Quantum bond vibrations in a C₁₈H₁₂ skeleton with one five-membered ring, one six-membered ring and two seven-membered rings

In a Su–Schrieffer–Heeger model without Coulomb terms, 18 π electrons in all, each of spin ½, move on 18 carbon atoms, bonded along 1–2–3–4–5–6–7–8–9–10–11–12–1, 4–10, 6–18–17–16–7, 8–13–14–15–16. The one-electron matrix h has −t on each of the 21 bonds, and each t is the coordinate of its own untruncated oscillator, with the potential (t − 1)²/κ and the quantum ω. In units of an unstrained bond's hopping, κ = 0.8 and ω = 0.1. Enclose the ground energy E, counted from the free oscillators' zero-point energy.

Bounds are rounded outwards (lower ones down, upper ones up), and both terms of a bond's energy are rounded so as to lower it. The tables' gaps come from the printed numbers.

At t = 1, det(x + h) = x¹⁸ − 21x¹⁶ + 180x¹⁴ − 2x¹³ − 817x¹² + 22x¹¹ + 2130x¹⁰ − 86x⁹ − 3232x⁸ + 144x⁷ + 2753x⁶ − 94x⁵ − 1188x⁴ + 8x³ + 199x² + 6x − 1. The occupied Hückel levels are −2.496, −2.137, −1.763, −1.577, −1.342, −1.216, −0.915, −0.667, −0.058, which give −24.342. A Lewis structure that doubles 1–2, 3–4, 5–6, 7–8, 9–10, 11–12, 13–14, 15–16, 17–18, at t = 1.8, gives E ≤ −9·2.8 = −25.2.

At any geometry the electrons' energy is at least −tr|X|, with X = h − μ, and tr|X| ≤ tr(A + XA⁻¹X)/2 for every matrix A > 0. That is quadratic in the t's, so H lies above a set of softened harmonic oscillators. For μ = 0 and a diagonal A, each atom adds −A/2. A bond gains −ct², with c the mean of 1/A on its two atoms, and its ground energy is −c/(1 − κc) + (ω/2)(√(1 − κc) − 1).
A = 2.3, as in McClelland's bound, gives E ≥ −18·1.15 − 21(0.6667 + 0.0097) = −34.9044. Better, take A = 2.2 on the twelve atoms with two bonds and 2.6 on the six atoms with three bonds:
seven bonds of type 2–2: c = 5/11, 1 − κc = 7/11, energy −0.7143 − 0.0102
ten bonds of type 2–3: c = 60/143, 1 − κc = 95/143, energy −0.6316 − 0.0093
four bonds of type 3–3: c = 5/13, 1 − κc = 9/13, energy −0.5556 − 0.0084
So E ≥ −(12·2.2 + 6·2.6)/2 − 7·0.7245 − 10·0.6409 − 4·0.564 = −34.7365.

From above, relaxing the bonds to t = 1 + κp, with p the bond order, moves the levels to −3.59, −3.10, −2.62, −2.33, −2.04, −1.72, −1.39, −1.13, −0.27, at an elastic cost of 6.086. From the unrounded levels, that determinant gives E ≤ −30.297, and mixing in states with one phonon and one electron–hole pair gives E ≤ −30.375 (40 ms). The unrounded levels' HOMO–LUMO gap goes from 0.148 to 0.659. The tables give upper minus lower bound relative to the upper bound's gain over Hückel, here 6.033. The choice A = |X|, with μ at the Fermi level, makes the inequality exact at one geometry. At the relaxed one its diagonal is 1.90, 1.97, 1.84, 2.22, 1.81, 2.23, 2.18, 2.29, 1.79, 2.24, 1.89, 1.97, 1.92, 2.04, 1.93, 2.28, 1.92, 1.95. The first two rows are worked above, and the last bound is a separate certificate with a full matrix A.
A | E ≥ | gap
a number | −34.9044 | 75%
by number of bonds | −34.7365 | 72%
|X| with every t ≈ 1.46 | no bound: the oscillators are unstable | undefined
|X| at the relaxed geometry | no bound: the oscillators are unstable | undefined
optimized (40 ms) | −30.724 | 5.8%

The optimized A leaves frequencies of 0.27 to 0.83 times ω. Against the determinant it loses 0.427, 6.6% of that in the potential's minimum and 93.4% in zero-point energy, while the phonon admixture gains 0.078. Uncertified:
bonds | Hückel p | relaxed t | mean t in the lower bound
1–2 | 0.71 | 1.64 | 1.56
1–12 | 0.53 | 1.34 | 1.41
2–3 | 0.57 | 1.38 | 1.46
3–4 | 0.65 | 1.60 | 1.50
4–5 | 0.49 | 1.33 | 1.40
4–10 | 0.43 | 1.30 | 1.31
5–6 | 0.69 | 1.62 | 1.54
6–7 | 0.39 | 1.27 | 1.31
6–18 | 0.49 | 1.32 | 1.36
7–8 | 0.56 | 1.46 | 1.44
7–16 | 0.58 | 1.48 | 1.46
8–9 | 0.46 | 1.31 | 1.36
8–13 | 0.59 | 1.50 | 1.47
9–10 | 0.69 | 1.63 | 1.56
10–11 | 0.46 | 1.30 | 1.35
11–12 | 0.76 | 1.67 | 1.60
13–14 | 0.64 | 1.52 | 1.52
14–15 | 0.68 | 1.54 | 1.53
15–16 | 0.56 | 1.47 | 1.47
16–17 | 0.47 | 1.31 | 1.33
17–18 | 0.77 | 1.68 | 1.64

one change | range of relaxed t | E ≥, relaxed A | E ≥, optimized A | E ≤ | gap
ω = 0.03 | as above | unstable | −30.434 | −30.322 | 1.9%
ω = 0.3 | as above | unstable | −31.450 | −30.507 | 15%
ω = 0.5 | as above | unstable | −32.092 | −30.618 | 23%
ω = 1 | as above | unstable | −33.521 | −30.837 | 41%
κ = 0.1 | 1.04 to 1.08 | −25.174 | −25.166 | −25.088 | 10%
κ = 0.2 | 1.07 to 1.16 | −25.990 | −25.972 | −25.836 | 9.1%
κ = 0.3 | 1.11 to 1.24 | −26.795 | −26.769 | −26.586 | 8.2%
κ = 1.2 | 1.38 to 2.05 | unstable | −33.902 | −33.471 | 4.7%
κ = 1.5 | 1.44 to 2.35 | unstable | −36.313 | −35.833 | 4.2%